Weighted cluster bounds for the Falicov–Kimball model on the simple cubic lattice at n = 4/5

Spin-½ electrons move on an infinite three-dimensional lattice. The bond vectors, in the lattice basis, are (1,0,0), (0,1,0), (0,0,1). Each site has six bonds.

  H = −Σ_bonds t↑ T↑_ij + Σ_sites U d_i,

with T↑_ij = c†_i↑ c_j↑ + h.c., n_i = n_i↑ + n_i↓ and d_i = n_i↑ n_i↓. Here t↑ = 1 and U = 8. There are n = 4/5 electrons per site, with any magnetization, and e is the ground-state energy per site. How well do clusters of 2 to 8 sites bound e from below?

Bounds are rounded outwards (lower ones down, upper ones up), and levels are rounded down unless marked “about”; a tiny safety margin can shift even round values. Unless stated otherwise, gaps and percentages come from the printed numbers.

Single bonds. Sharing each site's terms equally among its bonds writes H as a sum of two-site operators h.
  3 per cell: h = −T↑_12 + (4/3)(d_1 + d_2). With N = 0 to 4 electrons the lowest levels are 0, −1, 2/3 − (1/3)√13 ≥ −0.5352, 1/3 and 8/3.
A bond holds N = 8/5 on average, and the cheapest mixture has N = 1 and 2, with weights 2/5 and 3/5, so e ≥ 3 × [2/5 × (−1) + 3/5 × (−0.5352)] ≥ −2.1634.

Upper bounds come from trial states. Uncorrelated sites, filled at random so as to minimize just the on-site terms, have energy 0. A Hartree–Fock state (local spins up to 0.40, a net spin of 0.40 per site) gives e ≤ −0.6869. Separate rods holding 2/3 of the bonds, in matrix-product states of bond dimension 50, give e ≤ −0.5454. A gap is the distance from a lower bound to −0.6869, relative to the energy 0.6869 gained over the uncorrelated sites.

Anderson's clusters. Averaging a ground state over the lattice's symmetries keeps its energy and gives equivalent terms equal means. So if a cluster operator h has the same total coefficient, for each type of term, as one cell of H − μ Σ n_i, then e − 0.8μ = ⟨h⟩, which is at least the lowest level λ of h over all sectors of particle number and Sᶻ. Each bound has its own best μ, and a cluster's means refer to a mixture of the lowest states of h with the right density. The table gives the lower bound on e when each total is shared equally, and when the shares are optimized. Sites are named by position, so 100 is the site at (1,0,0).
row | sites | shape | bonds | largest sector | equal weights | optimized | gap | seconds
(a) | 000 001 010 | path | 2 | 9 | −1.7417 | −1.6195 | 136% | 0.1
(b) | 000 001 010 011 | 4-ring | 4 | 36 | −1.3606 | −1.3606 | 98% | <0.1
(c) | 000 001 010 100 | star | 3 | 36 | −1.5857 | −1.3563 | 97% | 0.1
(d) | 000 001 010 011 100 | 4-ring, one dangling site | 5 | 100 | −1.3388 | −1.2246 | 78% | 0.3
(e) | 001 010 011 012 021 | star | 4 | 100 | −1.5001 | −1.2001 | 75% | 0.2
(f) | 000 001 010 011 100 101 | two 4-rings | 7 | 400 | −1.1633 | −1.1127 | 62% | 0.8
(g) | 001 010 011 012 021 111 | star | 5 | 400 | −1.3417 | −1.0734 | 56% | 0.7
(h) | 000 001 010 011 100 101 110 | three 4-rings | 9 | 1225 | −1.0794 | −1.0580 | 54% | 2
(i) | 011 101 110 111 112 121 211 | star | 6 | 1225 | −1.2248 | −0.9798 | 43% | 2
(j) | 000 001 010 011 100 101 110 111 | six 4-rings | 12 | 4900 | −0.9472 | −0.9472 | 38% | 5
(k) | 011 012 101 110 111 112 121 211 | 4-ring, four dangling sites | 8 | 4900 | −1.2735 | −0.9686 | 41% | 16
With equal weights (e), (g), (i) and (k) each lose to some smaller cluster. At equal size, optimized (c) beats (b), (e) beats (d), (g) beats (f) and (i) beats (h) despite having fewer bonds.

Number the sites as listed, from 1. Row (a) has bonds 12 13. Its optimized weights, at μ = 2.93, round to
  h = −3(T↑_12 + T↑_13)/2 + 5.27 d_1 + 2.73(d_2 + d_3)/2 − 2.28 n_1 − 0.65(n_2 + n_3)/2.
With 0, 1, 2, … electrons the lowest levels are about 0.00, −3.64, −3.963, −3.965, −3.25, −2.21, 2.14. The proved minimum gives e ≥ −3.9646 + 2.93 × 0.8 = −1.6206. A separate certificate, not shown, has less rounded coefficients, and its own minimum over all particle numbers gives −1.6195.

Row (f) has bonds 12 13 15 24 26 34 56. Its optimized weights, at μ = 2.03, round to
  h = −0.67 T↑_12 − 1.96(T↑_13 + T↑_15 + T↑_24 + T↑_26)/4 − 0.37(T↑_34 + T↑_56)/2 + 3.88(d_1 + d_2)/2 + 4.12(d_3 + d_4 + d_5 + d_6)/4 − 1.31(n_1 + n_2)/2 − 0.72(n_3 + n_4 + n_5 + n_6)/4.
The levels are about 0.00, −1.69, −2.37, −2.736, −2.738, −2.736, −2.735, −2.09, −1.42, −0.76, 0.28, 1.61, 3.94. The proved minimum gives e ≥ −2.7380 + 2.03 × 0.8 = −1.1140. A separate certificate with less rounded coefficients gives −1.1127.

Row (g) has bonds 13 23 34 35 36. Its optimized weights, at μ = 2.01, round to
  h = −3(T↑_13 + T↑_23 + T↑_34 + T↑_35 + T↑_36)/5 + 3.97(d_1 + d_2 + d_4 + d_5 + d_6)/5 + 4.03 d_3 − 2.01 n_3.
The levels are about 0.00, −2.681, −2.681, −2.681, −2.681, −2.681, −2.679, −2.08, −1.28, −0.49, 0.30, 1.10, 3.98. The proved minimum gives e ≥ −2.6814 + 2.01 × 0.8 = −1.0734.

Row (k) has bonds 12 15 26 35 45 56 57 58. In its certificate, at μ = 2.23, h is the sum over rows of the coefficient times the average of the operators.
operators | equal share | mean at equal shares (uncertified) | optimized coefficient, rounded
T↑_ij, total −3:
  T↑_12, T↑_26 | 1/4 | 0.57 | −0.24
  T↑_15, T↑_56 | 1/4 | 0.29 | −1.08
  T↑_35, T↑_45, T↑_57, T↑_58 | 1/2 | 0.45 | −1.68
d_i, total 8:
  d_1, d_6 | 1/4 | 0.00 | 2.49
  d_2 | 1/8 | 0.05 | 1.86
  d_3, d_4, d_7, d_8 | 1/2 | 0.00 | 0
  d_5 | 1/8 | 0.00 | 3.65
n_i, total −2.23:
  n_1, n_6 | 1/4 | 0.80 | −0.38
  n_2 | 1/8 | 0.75 | −0.15
  n_3, n_4, n_7, n_8 | 1/2 | 0.89 | 0
  n_5 | 1/8 | 0.50 | −1.7
The levels are about 0.00, −2.29, −2.56, −2.753, −2.753, −2.753, −2.753, −2.753, −2.753, −2.753, −2.753, −2.752, −2.750, −1.85, −0.79, 0.93, 3.54. The proved minimum gives e ≥ −2.7530 + 2.23 × 0.8 = −0.9690. A separate certificate with less rounded coefficients gives −0.9686. Equal weights let ⟨n_3⟩ exceed ⟨n_5⟩ by 0.39, and the optimum brings both to about 0.80.

Reweighting (k) gains 0.3049, or 52% of its gap at equal weights. By the unrounded bounds of separate runs, reweighting only n_i gives 40% of that gain, only T↑_ij gives 18% and only d_i gives 5%. Reweighting all but n_i gives 21%, all but T↑_ij gives 75% and all but d_i gives 61%.

The gap 0.2817 of (k) splits among the terms of H by the difference of their uncertified means:
term | coefficient per site | mean in the bound | in the best trial state | part of the gap
T↑_ij | −3 | 0.324 | 0.229 | 0.285
d_i | 8 | 0.0004 | 0.000 | −0.003

Result: −0.9472 ≤ e ≤ −0.6869, a gap of 38%. The lower bound comes from row (j), by a separate certificate that is not shown.